Raising a lower bound a few operators at a time: 9 electrons in 6 orbitals of the radical N[As]N

The radical AsH₄N₂ (SMILES N[As]N, with its heavy atoms numbered from the left). Bond lengths in Å: As–N3 1.84. We keep 9 electrons in 6 localized ROHF/def2-SVP orbitals of the doublet, and freeze the other 42. Filled in the mean field: 1 = σ(As–N3), 2 = s(As), 3 = sp(N1), 4 = sp(N3). Half filled: 5 = p(As). Empty: 6 = σ*(As–N3).

Let a_p and b_p remove an up and a down electron from orbital p, and E_pq = a_p†a_q + b_p†b_q. Then H = Σ h_pq E_pq + ½ Σ (pq|rs) (E_pq E_rs − δ_qr E_ps) is defined by these rounded integrals, with h_pq = h_qp and (pq|rs) = (qp|rs) = (rs|pq). Any others are set to zero. That can drop small repulsion integrals. With that and the rounding, this H is only a model of the active space. Energies are in millihartree.
h11 = −3753, h22 = −2907, h33 = −2680, h44 = −3202, h55 = −2573, h66 = −2774, h12 = −181, h13 = 8, h14 = −177, h15 = −5, h16 = 210, h23 = 10, h24 = 24, h25 = −4, h26 = −208, h34 = 24, h35 = 55, h36 = −6, h45 = 55, h46 = 66, h56 = −9
(11|11) = 676, (11|22) = 305, (11|33) = 230, (11|44) = 513, (11|55) = 315, (11|66) = 497, (22|22) = 485, (22|33) = 228, (22|44) = 228, (22|55) = 381, (22|66) = 349, (33|33) = 651, (33|44) = 196, (33|55) = 263, (33|66) = 239, (44|44) = 651, (44|55) = 263, (44|66) = 402, (55|55) = 367, (55|66) = 327, (66|66) = 433
(12|12) = 13, (14|14) = 45, (15|15) = 7, (16|16) = 120, (25|25) = 77, (26|26) = 48, (35|35) = 30, (45|45) = 30, (46|46) = 21, (56|56) = 20
(11|12) = 28, (11|13) = −8, (11|14) = 20, (11|16) = −120, (11|24) = −7, (11|26) = 69, (11|35) = −21, (11|36) = 8, (11|45) = −34, (11|46) = −16, (22|16) = 57, (22|26) = −15, (22|34) = −8, (22|35) = −34, (22|36) = 5, (22|45) = 34, (22|46) = −14, (22|56) = 5, (33|16) = 20, (33|25) = −9, (33|34) = 7, (33|35) = 90, (33|36) = −23, (33|45) = 14, (33|46) = −5, (33|56) = −7, (44|12) = 11, (44|13) = −7, (44|14) = 41, (44|16) = −134, (44|25) = 9, (44|26) = 48, (44|34) = 7, (44|35) = −14, (44|36) = 5, (44|45) = −90, (55|12) = 8, (55|16) = 33, (55|26) = 11, (55|34) = −6, (55|35) = −25, (55|45) = 25, (55|46) = −10, (66|12) = 14, (66|14) = 11, (66|16) = −51, (66|26) = 33, (66|35) = −22, (66|36) = 6, (66|45) = −13, (66|46) = −12
(12|16) = 9, (12|26) = 22, (13|16) = 5, (14|16) = −11, (14|25) = 13, (14|45) = −7, (14|46) = −17, (14|56) = 15, (15|25) = 6, (15|46) = 7, (15|56) = 9, (16|26) = −9, (16|34) = −6, (16|45) = 41, (23|25) = −14, (24|25) = 14, (24|56) = 5, (25|46) = 7, (25|56) = 14, (35|36) = −6

E₀ is the lowest energy of this finite-basis H for 9 electrons with total spin 1/2. ⟨H⟩ is linear in the moments γ_pq = ⟨E_pq⟩ and Γ(pq|rs) = ⟨E_pq E_rs⟩ − δ_qr γ_ps, the spin-free one- and two-electron reduced density matrices (RDMs). As H is real, we can take the state to be real, with γ_pq = γ_qp and Γ(pq|rs) = Γ(rs|pq) = Γ(qp|sr). Minimizing ⟨H⟩ over all values of the moments that meet a chosen set of necessary conditions is a semidefinite program, and gives a lower bound (the variational 2-RDM method, or bootstrap).

Our operators are the excitations E_pq, the triplet excitations M_pq = √6 b_p†a_q, the singlet pairs S_pq = b_q a_p + b_p a_q, the triplet pairs T_pq = √6 a_q a_p, the hole pairs S† and T†, and c_p = √2 a_p and c†. The square roots only clear fractions. Averaging a state over all directions of its spin leaves γ and Γ unchanged, so we always do so, for trial states too. Then γ and Γ determine the averages of our operators' products. Normal ordering gives
⟨E_pq†E_rs⟩ = δ_pr γ_qs + Γ(qp|rs)
⟨S_pq†S_rs⟩ = Γ(pr|qs) + Γ(ps|qr)
⟨T_pq†T_rs⟩ = Γ(pr|qs) − Γ(ps|qr)
For holes, add 2δ_pq w_rs + 2δ_rs w_pq − δ_ps w_rq − δ_rq w_ps to each Γ(pq|rs), where w = δ − γ.

The N-representability conditions that we impose are:
- Sum rules, two for the number of electrons and one for the total spin: Σ γ_pp = 9, Σ_r Γ(pq|rr) = 8γ_pq and Σ Γ(pq|qp) = −24.
- Box bounds: 0 ≤ γ_pp ≤ 2, 0 ≤ Γ(pp|qq) ≤ 4, and any other γ is within ±1 and Γ within ±2.
- ⟨A†A⟩ ≥ 0 for each single operator A above.
- The square O†O has ⟨O†O⟩ ≥ 0 for every real combination O of the operators in a chosen basis, so that their moment matrix ⟨A†B⟩ is positive semidefinite. It has a block for each type of operator, and the constant 1 counts as type E. Complete blocks give the P (S, T), Q (S†, T†) and G (E, M) conditions.

This H is small enough to diagonalize, so we do that first. To make a trial state, we take the main kets of the exact lowest state, and optimize and round their amplitudes. This trial state, which we don't normalize, gives an upper bound. In its kets, pq creates the singlet pair a_p†b_q† + a_q†b_p†, pp creates a_p†b_p†, and a lone p creates a_p†.
ψ = 200|11 22 33 44 5⟩ − 17|22 33 44 66 5⟩ − 7|11 33 44 66 5⟩ + 6|16 22 33 55 4⟩ + 5|11 22 33 44 6⟩ − 4|11 22 33 55 4⟩ − 4|11 22 33 66 5⟩ − 3|11 22 44 55 3⟩ − 3|11 33 44 55 2⟩ + 3|11 33 44 56 2⟩ − 3|12 33 44 66 5⟩ − 3|15 22 33 44 6⟩ + 2|11 33 46 55 2⟩ − 2|14 22 33 66 5⟩ + 2|22 33 44 55 1⟩ − 2|22 33 55 66 4⟩ − |14 22 33 55 6⟩
Its energy is U ≈ −16225.875, and its correlation energy, counted from its first ket, is 15.9. The orbitals hold 1.98, 2.00, 2.00, 2.00, 1.00 and 0.02 electrons. By the gap we mean U minus the lower bound, and by a gain or loss a rise or fall of the lower bound. We also solve with complete blocks beforehand, and use that bound and E₀ to judge our progress and decide when to stop.

We start from 57 operators, and add 4 by a quick search that, after each solve, takes the candidate with the highest estimated gain per operator. That gives this basis:
Complete blocks: M, S†
Block T†: T14†, T24†, T46†, T56†
The bound is then −16241.92.

At each step we look for single operators or small groups that would rule out the current minimizer, and shortlist them, mainly by cheap estimates that use ψ. We try each candidate by solving again, and keep the one that raises the bound most per operator. Those that we show or work through are picked afterwards: the winner, and a sample that favours large gains and violations. Choices are made before rounding, and ties or very near ties are broken arbitrarily. Gains, losses and computed bounds follow from the rounded gaps, so a very small gain or loss shows as zero. Moments, matrix entries, weights and other diagnostics are each rounded from unrounded values, so they can disagree in the last digits, or show as zero when small. Numbers are computed in floating point unless they are called proved. Proved bounds are rounded outwards, and the windows between them come from the printed numbers, as do percentages. By the minimizer we mean the optimal moments, taken near their analytic centre if they aren't unique.

In tables, O combines the new operators, and perhaps some already in the basis, so that its square has a negative average at the minimizer.

Steps 1 to 3, showing only what we keep:
step | gap | add | O | ⟨O†O⟩ | in ψ | gain
1 | 16.04 | E16, E54, E61 | E16 + 0.3 E54 + 0.1 E61 | −0.063 | 0.057 | 5.09
2 | 10.95 | T25† | T25† + 0.9 T24† | −0.13 | 0.006 | 2.40
3 | 8.55 | T16† | T16† − 0.7 T14† | −0.030 | 0.0012 | 0.95

The dual solution is a certificate: it writes ⟨H⟩ as the bound plus nonnegative terms, such as weighted squares. A term's slack is its value in ψ, so the slacks add up to the gap and show where the bound, or ψ, falls short. In a tight certificate, an operator's square can therefore have a large weight only if the operator nearly annihilates ψ. A certificate's split into squares isn't unique, so squares that we quote in different places can come from different splits.

Step 4. The gap is 7.60. We try 32 candidates, and show 8.
Slack in each block or other part of the certificate, leaving out any that rounds to zero: single operators 0.3, E 1.4, M 3.8, S† 1.3, T† 0.8.
add | O | ⟨O†O⟩ | in ψ | gain
E11, E26, E45 | E16 + 0.7 E45 − 0.6 E26 + 0.2 E54 + 0.2 E61 − 0.05 E11 | −0.058 | 0.039 | 1.94
E12 | E16 − 0.4 E12 + 0.1 E54 + 0.1 E61 | −0.0072 | 0.0063 | 0.38
E45 | E16 + 0.7 E45 + 0.13 E54 + 0.1 E61 | −0.025 | 0.0070 | 0.77
S11, S55, S66 | S66 + 0.8 S55 + 0.1 S11 | −0.12 | 0.019 | 0.13
T12† | T12† + T16† | −0.070 | 0.0010 | 0.69
T15† | T15† − 0.8 T14† − 0.6 T46† | −0.070 | 0.030 | 0.70
T26† | T26† + 0.9 T16† | −0.032 | 0.0031 | 0.49
T35† | T35† + 0.8 T14† + 0.5 T46† | −0.014 | 0.0008 | 0.06
We keep E45, which moves an electron from p(As) to sp(N3). Since E45 puts an electron into the nearly full sp(N3), it nearly annihilates ψ, and its square averages to only 0.0033 there. The new certificate has E45 in the square of E16 + 0.13 E54 + 0.12 E45 + 0.1 E61, with weight 231, and its cross terms with E45 supply 55 of the coefficient 82 of Γ(16|54) in ⟨H⟩.

Step 5. The gap is 6.83. We try 30 candidates, and show 6.
The minimizer has Γ(26|55) = 0.031 (−0.01 in ψ; coefficient 22 in ⟨H⟩, counting every term with this moment), Γ(26|62) = −0.036 (−0.020 in ψ; coefficient 48 in ⟨H⟩), γ11 = 1.97, γ55 = 1.016, γ66 = 0.047, Γ(11|11) = 1.96, Γ(11|26) = −0.024, Γ(11|55) = 1.986 and Γ(55|55) = 0.039. For O = E26 − 0.6 E55 + 0.3 E11,
⟨O†O⟩ = [γ66 + Γ(26|62)] + 0.36[γ55 + Γ(55|55)] + 0.09[γ11 + Γ(11|11)] − 1.2Γ(26|55) + 0.6Γ(11|26) − 0.36Γ(11|55) = 0.011 + 0.380 + 0.354 − 0.037 − 0.014 − 0.715 = −0.021, against 0.0080 in ψ.
Adding E11, E26 and E55 gains 1.90, and separately they gain 0.37, 0.70 and 0.21.
Other candidates:
add | O | ⟨O†O⟩ | in ψ | gain
E26 | E16 − E26 + 0.2 E54 + 0.1 E61 | −0.032 | 0.022 | 0.70
S11, S55, S66 | S66 + 0.9 S55 + 0.1 S11 | −0.24 | 0.021 | 0.35
S55, S66 | S55 + S66 | −0.23 | 0.051 | 0.24
T12† | T16† + 0.9 T12† | −0.063 | 0.0010 | 0.73
T26† | T26† + 0.9 T16† | −0.034 | 0.0031 | 0.55
We keep T12†, which puts a triplet pair into σ(As–N3) and s(As). Since T12† puts an electron into the nearly full s(As), it nearly annihilates ψ, and its square averages to about 0 there. The new certificate has T12† in the square of T16† + 0.28 T12† + 0.22 T24† − 0.16 T14† + …, with weight 83, and its cross terms with T12† supply −140 of the coefficient −416 of γ26 in ⟨H⟩.

Step 6. The gap is 6.10. We try 30 candidates, and show 7.
The minimizer has Γ(16|45) = −0.11 (−0.06 in ψ; coefficient 82 in ⟨H⟩) and Γ(16|61) = −0.011 (−0.003 in ψ; coefficient 120 in ⟨H⟩). For A = E16, B = E54, C = E61 and D = E11,
⟨A†A⟩ = γ66 + Γ(16|61) = 0.0301
⟨A†B⟩ = Γ(16|45) = −0.111, ⟨B†B⟩ = γ44 + Γ(45|54) = 0.99
⟨A†C⟩ = Γ(16|16) = −0.187, ⟨B†C⟩ = Γ(16|54) = 0.01, ⟨C†C⟩ = γ11 + Γ(16|61) = 1.96
⟨A†D⟩ = γ16 + Γ(11|16) = 0.124, ⟨B†D⟩ = Γ(11|45) = 0.14, ⟨C†D⟩ = Γ(11|16) = 0.07, ⟨D†D⟩ = γ11 + Γ(11|11) = 3.94
So O = A + 0.1B + 0.1C − 0.04D has ⟨O†O⟩ = −0.0051, against 0.0070 in ψ.
Adding E11 gains 0.55.
Other candidates:
add | O | ⟨O†O⟩ | in ψ | gain
E11, E26, E55, E62 | E45 − 0.9 E26 + 0.4 E55 − 0.22 E11 + 0.1 E61 − 0.1 E62 | −0.021 | 0.016 | 2.21
E26 | E26 − 0.9 E16 − 0.2 E54 − 0.1 E61 | −0.016 | 0.024 | 0.37
E56 | E16 − E56 + 0.1 E54 + 0.1 E61 | −0.018 | 0.013 | 0.08
S11, S55, S66 | S66 + 0.9 S55 + 0.1 S11 | −0.21 | 0.021 | 0.32
S55, S66 | S55 + S66 | −0.20 | 0.051 | 0.22
T15† | T15† − 0.9 T14† | −0.032 | 0.020 | 0.22
We keep E11, E26, E55 and E62.

Step 7. The gap is 3.89. We try 29 candidates, and show 8.
Slack by part: single operators 0.31, E 0.34, M 1.82, S† 1.04, T† 0.38.
Terms with most slack, taking at most one from each block: the square of M56 + 0.93 M25 + 0.82 M41 + 0.78 M15 + … with weight 11 has 0.9; the square of S55† + 0.99 S22† − 0.39 S14† + 0.38 S11† + … with weight 33 has 0.6; the square of E16 − 0.2 E26 + 0.17 E45 + 0.1 E55 + … with weight 283 has 0.32.
(a) The minimizer has Γ(11|45) = 0.069 (0.038 in ψ; coefficient −68 in ⟨H⟩) and Γ(14|51) = −0.035 (−0.018 in ψ; coefficient 0 in ⟨H⟩). For A = T14†, B = T15† and C = T24†,
⟨A†A⟩ = 6 − 3γ11 − 3γ44 + Γ(11|44) − Γ(14|41) = 0.006
⟨A†B⟩ = −3γ45 + Γ(11|45) − Γ(14|51) = 0.015, ⟨B†B⟩ = 6 − 3γ11 − 3γ55 + Γ(11|55) − Γ(15|51) = 0.013
⟨A†C⟩ = −3γ12 + Γ(12|44) − Γ(14|42) = −0.003, ⟨B†C⟩ = Γ(12|54) − Γ(14|52) = 0.011, ⟨C†C⟩ = 6 − 3γ22 − 3γ44 + Γ(22|44) − Γ(24|42) = 0.004
So O = A − B + 0.9C has ⟨O†O⟩ = −0.033, against 0.019 in ψ.
Adding T15† gains 0.45.
(b) The minimizer has Γ(56|56) = −0.087 (0.00 in ψ; coefficient 20 in ⟨H⟩), Γ(11|11) = 1.97, Γ(15|15) = 0.01, Γ(16|16) = −0.18, Γ(55|55) = 0.03 and Γ(66|66) = 0.03. For O = S66 + 0.9 S55 + 0.1 S11,
⟨O†O⟩ = 2Γ(66|66) + 1.62Γ(55|55) + 0.02Γ(11|11) + 3.6Γ(56|56) + 0.4Γ(16|16) + 0.36Γ(15|15) = 0.06 + 0.05 + 0.04 − 0.31 − 0.07 + 0.00 = −0.23, against 0.021 in ψ.
Adding S11, S55 and S66 gains 0.46.
(c) The minimizer has γ55 = 1.010 (1.003 in ψ) and γ66 = 0.031 (0.023 in ψ). For A = T45† and B = T16†,
⟨A†A⟩ = 6 − 3γ44 − 3γ55 + Γ(44|55) − Γ(45|54) = 0
⟨A†B⟩ = Γ(14|65) − Γ(15|64) = −0.010, ⟨B†B⟩ = 6 − 3γ11 − 3γ66 + Γ(11|66) − Γ(16|61) = 0.002
So O = A + 0.9B has ⟨O†O⟩ = −0.016, against 0.0018 in ψ.
Adding T45† gains 0.06.
Gains from other candidates: E33 → 0.05; E41, E56 and E65 → 0.35; E56 and E65 → 0.24; S55 and S66 → 0.35; T35† → 0.03.
We keep T15†, which puts a triplet pair into σ(As–N3) and p(As).

Step 8. The gap is 3.44. We try 29 candidates.
The off-diagonal moments that lower the minimizer's energy most, relative to ψ, are γ14 = 0.008 (0.002 in ψ; coefficient −354 in ⟨H⟩), Γ(56|56) = −0.09 (0.00 in ψ; coefficient 20 in ⟨H⟩) and Γ(44|45) = 0.026 (0.018 in ψ; coefficient −180 in ⟨H⟩).
As a check, we then solve for each operator not yet in block E, with these gains: the constant → 0.01; E12 → 0.01; E13 → 0.00; E14 → 0.02; E15 → 0.01; E21 → 0.00; E22 → 0.03; E23 → 0.01; E24 → 0.03; E25 → 0.06; E31 → 0.02; E32 → 0.03; E33 → 0.01; E34 → 0.02; E35 → 0.01; E36 → 0.01; E41 → 0.01; E42 → 0.00; E43 → 0.01; E44 → 0.06; E46 → 0.07; E51 → 0.02; E52 → 0.06; E53 → 0.02; E56 → 0.08; E63 → 0.00; E64 → 0.15; E65 → 0.01; E66 → 0.03.
And for each not yet in block T†: T13† → 0.02; T23† → 0.01; T26† → 0.19; T34† → 0.04; T35† → 0.04; T36† → 0.01; T45† → 0.25.
The best of these is also the best of our candidates. We keep T45†, which puts a triplet pair into sp(N3) and p(As).

Step 9. The gap is 3.19. We try 29 candidates, and show 7.
The minimizer has Γ(56|56) = −0.10 (0.00 in ψ; coefficient 20 in ⟨H⟩), Γ(55|55) = 0.02 and Γ(66|66) = 0.03. For O = S55 + S66,
⟨O†O⟩ = 2Γ(55|55) + 2Γ(66|66) + 4Γ(56|56) = 0.04 + 0.06 − 0.40 = −0.30, against 0.051 in ψ.
Adding S55 and S66 gains 0.60.
Other candidates:
add | O | ⟨O†O⟩ | in ψ | gain
E56, E65 | E56 + 0.1 E65 | −0.010 | 0.021 | 0.24
S11, S55, S66 | S66 + 0.9 S55 + 0.1 S11 | −0.29 | 0.021 | 0.72
T23† | T23† − 0.7 T16† − 0.7 T25† | −0.0061 | 0.0025 | 0.01
T26† | T26† + 0.9 T16† | −0.0088 | 0.0031 | 0.16
T34† | T34† − 0.9 T45† | −0.010 | 0.0012 | 0.05
T35† | T35† + 0.8 T24† − 0.5 T12† | −0.0071 | 0.00019 | 0.04
We keep S55 and S66. The new certificate has S66 in the square of S66 + S55, with weight 3.2, and its cross terms with S66 supply 13 of the coefficient 20 of Γ(56|56) in ⟨H⟩.

Step 10. The gap is 2.591. We try 29 candidates, and show 6.
Slack by part: single operators 0.10, E 0.22, M 0.91, S 0.16, S† 0.69, T† 0.51.
Terms with most slack: the square of M21 − 0.84 M26 − 0.72 M16 + 0.43 M12 + … with weight 53 has 0.38; the square of S25† + 0.49 S14† + 0.45 S24† − 0.4 S33† + … with weight 77 has 0.33; the square of T25† − 0.43 T14† − 0.41 T16† + 0.36 T15† + … with weight 48 has 0.22.
The minimizer has Γ(56|56) = −0.0250 (0.000 in ψ; coefficient 20 in ⟨H⟩), Γ(22|22) = 1.99, Γ(25|25) = 0.001, Γ(26|26) = −0.091, Γ(55|55) = 0.0252 and Γ(66|66) = 0.0249. For O = S66 + 0.9 S55 + 0.04 S22,
⟨O†O⟩ = 2Γ(66|66) + 1.62Γ(55|55) + 0.0032Γ(22|22) + 3.6Γ(56|56) + 0.16Γ(26|26) + 0.144Γ(25|25) = 0.0498 + 0.0408 + 0.0064 − 0.0900 − 0.0146 + 0.0001 = −0.0075, against 0.044 in ψ.
Adding S22 gains 0.027.
Other candidates:
add | O | ⟨O†O⟩ | in ψ | gain
E32 | E32 + 0.9 E16 + 0.4 E45 + 0.1 E61 + 0.08 E54 − 0.02 E62 | −0.00064 | 0.0021 | 0.018
E56 | E56 − 0.8 E16 − 0.1 E54 − 0.07 E61 | −0.0053 | 0.013 | 0.036
S11 | S66 + 0.7 S55 + 0.1 S11 | −0.024 | 0.017 | 0.119
T26† | T26† + 0.9 T16† | −0.012 | 0.0031 | 0.240
T34† | T34† − T45† | −0.015 | 0.0015 | 0.058
We keep T26†, which puts a triplet pair into s(As) and σ*(As–N3).

Step 11. The gap is 2.351. We try 29 candidates, and show 10.
(a) The minimizer has Γ(56|65) = −0.027 (−0.012 in ψ; coefficient 20 in ⟨H⟩). For A = E56, B = E51 and C = E52,
⟨A†A⟩ = γ66 + Γ(56|65) = 0
⟨A†B⟩ = γ16 + Γ(15|56) = −0.055, ⟨B†B⟩ = γ11 + Γ(15|51) = 0.99
⟨A†C⟩ = γ26 + Γ(25|56) = −0.037, ⟨B†C⟩ = γ12 + Γ(15|52) = 0.00, ⟨C†C⟩ = γ22 + Γ(25|52) = 0.99
So O = A + 0.06B + 0.04C has ⟨O†O⟩ = −0.0044, against 0.012 in ψ.
Adding E51, E52 and E56 gains 0.127, and separately they gain 0.024, 0.040 and 0.026.
(b) The minimizer has Γ(56|56) = −0.024 (0.000 in ψ; coefficient 20 in ⟨H⟩), Γ(11|11) = 1.97, Γ(15|15) = 0.00, Γ(16|16) = −0.172, Γ(55|55) = 0.024 and Γ(66|66) = 0.024. For O = S66 + 0.7 S55 + 0.1 S11,
⟨O†O⟩ = 2Γ(66|66) + 0.98Γ(55|55) + 0.02Γ(11|11) + 2.8Γ(56|56) + 0.4Γ(16|16) + 0.28Γ(15|15) = 0.048 + 0.024 + 0.039 − 0.067 − 0.069 + 0.000 = −0.025, against 0.017 in ψ.
Adding S11 gains 0.126.
Gains from other candidates: the constant → 0.014; E35 and E44 → 0.100; E46 → 0.087; E51 and E56 → 0.071; E53 → 0.015; E56 → 0.026; E64 → 0.105; T34† → 0.061.
We keep S11, which takes a singlet pair from σ(As–N3). To see why S66 and S11 go together, note that S66|22 33 44 66 5⟩ = S11|11 22 33 44 5⟩. These kets have amplitudes −17 and 200 in ψ, so they cancel in S66 + 0.085 S11. Its square averages to 0.010 in ψ, against 0.038 for S66 alone. The new certificate has S11 in the square of S66 + 0.62 S55 + 0.09 S11, with weight 5.8, and its cross terms with S11 supply 1.2 of the coefficient 7 of Γ(15|15) in ⟨H⟩.

Step 12. The gap is 2.225. We try 30 candidates, and show 9.
Off the diagonal, the energy is lowered most by γ26 = −0.009 (−0.014 in ψ; coefficient −416 in ⟨H⟩), γ14 = 0.007 (0.002 in ψ; coefficient −354 in ⟨H⟩), Γ(44|45) = 0.025 (0.018 in ψ; coefficient −180 in ⟨H⟩) and Γ(11|45) = 0.054 (0.038 in ψ; coefficient −68 in ⟨H⟩).
add | O | ⟨O†O⟩ | in ψ | gain
1 | E26 − 0.36 E55 + 0.05 E62 − 0.02 E61 + 0.37 | −0.00050 | 0.0010 | 0.013
E25 | E16 − 0.5 E25 + 0.1 E61 + 0.08 E54 − 0.02 E62 | −0.0015 | 0.0022 | 0.044
E41, E51, E56 | E56 + 0.4 E41 + 0.1 E51 | −0.0046 | 0.014 | 0.119
E42 | E16 + 0.4 E26 + 0.2 E42 + 0.08 E54 + 0.08 E61 − 0.005 E11 | −0.00024 | 0.0012 | 0.032
E64 | E16 + 0.4 E26 + 0.08 E54 + 0.08 E61 − 0.01 E55 − 0.01 E64 | −0.00022 | 0.00086 | 0.107
S22 | S66 + 0.5 S55 + 0.1 S11 + 0.04 S22 | −0.0064 | 0.0093 | 0.052
S44 | S66 + 0.6 S55 + 0.09 S11 + 0.03 S44 | −0.0023 | 0.013 | 0.015
T34† | T34† − T45† | −0.016 | 0.0015 | 0.060
T35† | T35† + 0.8 T24† | −0.0073 | 0.00019 | 0.036
We keep E64, which moves an electron from sp(N3) to σ*(As–N3). The new certificate has E64 in the square of E16 − 0.24 E26 + 0.23 E45 − 0.011 E64 + …, with weight 295.

Steps 13 to 15, showing only what we keep:
step | gap | add | O | ⟨O†O⟩ | in ψ | gain
13 | 2.118 | E46 | E16 + 0.6 E46 + 0.4 E26 + 0.07 E54 + 0.07 E61 | −0.0021 | 0.0010 | 0.093
14 | 2.025 | E44 | (no short one found with round coefficients and a sizeable violation) | – | – | 0.068
15 | 1.957 | E22 | E16 − 0.28 E44 + 0.27 E22 + 0.09 E61 + 0.07 E54 − 0.02 E62 | −0.00054 | 0.0011 | 0.141

With 21 operators added, the bound is −16227.691 and the gap is 1.816. We stop here, because little is left to gain in this way.

Gains from completing one block: E → 0.339; S → 0.101; T → 0.000; T† → 0.133.
Completing every block, which gives all of P, Q and G, would leave a gap of 1.368. Adding the T1 and T2 conditions as well, ⟨O†O + OO†⟩ ≥ 0 for every cubic O, would leave 0.350.

A cheaper search takes the candidate with the highest score per operator at each step, without trying the others. Let −v be the lowest eigenvalue that the candidate's block would have at the minimizer, and s the average in ψ of that eigenvector's square. To offset the factors √6, we divide the violations in blocks M, T and T† by 3 before comparing them. From the same start, each score picks up to 13 operators, and stops sooner if it finds no candidate that fits. These are its picks, and the gap after each:
By the violation v: T25† → 14.53; E16, E54 and E61 → 8.55; E45 → 7.63; S55 and S66 → 7.51; S11 → 7.41; E26 → 6.68; E11 and E55 → 4.97; E56 → 4.86; T15† → 4.37.
By the relative violation v/(v + s): T12† → 15.69; T16† → 15.17; T15† → 13.96; T26† → 13.74; T45† → 13.37; T34† → 13.29; T25† → 12.84; T35† → 12.78; T23† → 12.74; S11, S55 and S66 → 12.60; S22 → 12.54.
By their product v²/(v + s): T15† → 14.64; E16, E54 and E61 → 9.23; S11, S55 and S66 → 9.00; T25† → 7.38; E11, E26, E55 and E66 → 5.46; E45 → 4.18.
The search above left 3.19 after 13 operators.

The sum-of-squares certificate for the conditions that we chose, rounded to rational numbers and verified in exact arithmetic, proves E₀ ≥ −16227.691. These are some of its main squares:
weight | operator | slack
318 | E16 + 0.24 E45 − 0.18 E26 − 0.15 E44 + … | 0.13
132 | S14† + 0.23 S44† + 0.21 S24† + 0.2 S11† + … | 0.01
98 | S26† + 0.43 S16† − 0.41 S11† + 0.18 S12† + … | 0.01
96 | M26 + 0.42 M16 − 0.13 M21 + 0.13 M45 + … | 0.16
46 | M16 − 0.51 M21 + 0.37 M11 + 0.35 M66 + … | 0.18
34 | M21 − 0.62 M66 + 0.54 M33 + 0.49 M12 + … | 0.13

With the trial state, we have proved −16227.691 ≤ E₀ ≤ −16225.874, a window of 1.817, or 11% of ψ's correlation energy. Our earlier diagonalization gave E₀ ≈ −16226.188, so the lower bound is off by 1.503 and the upper by 0.314.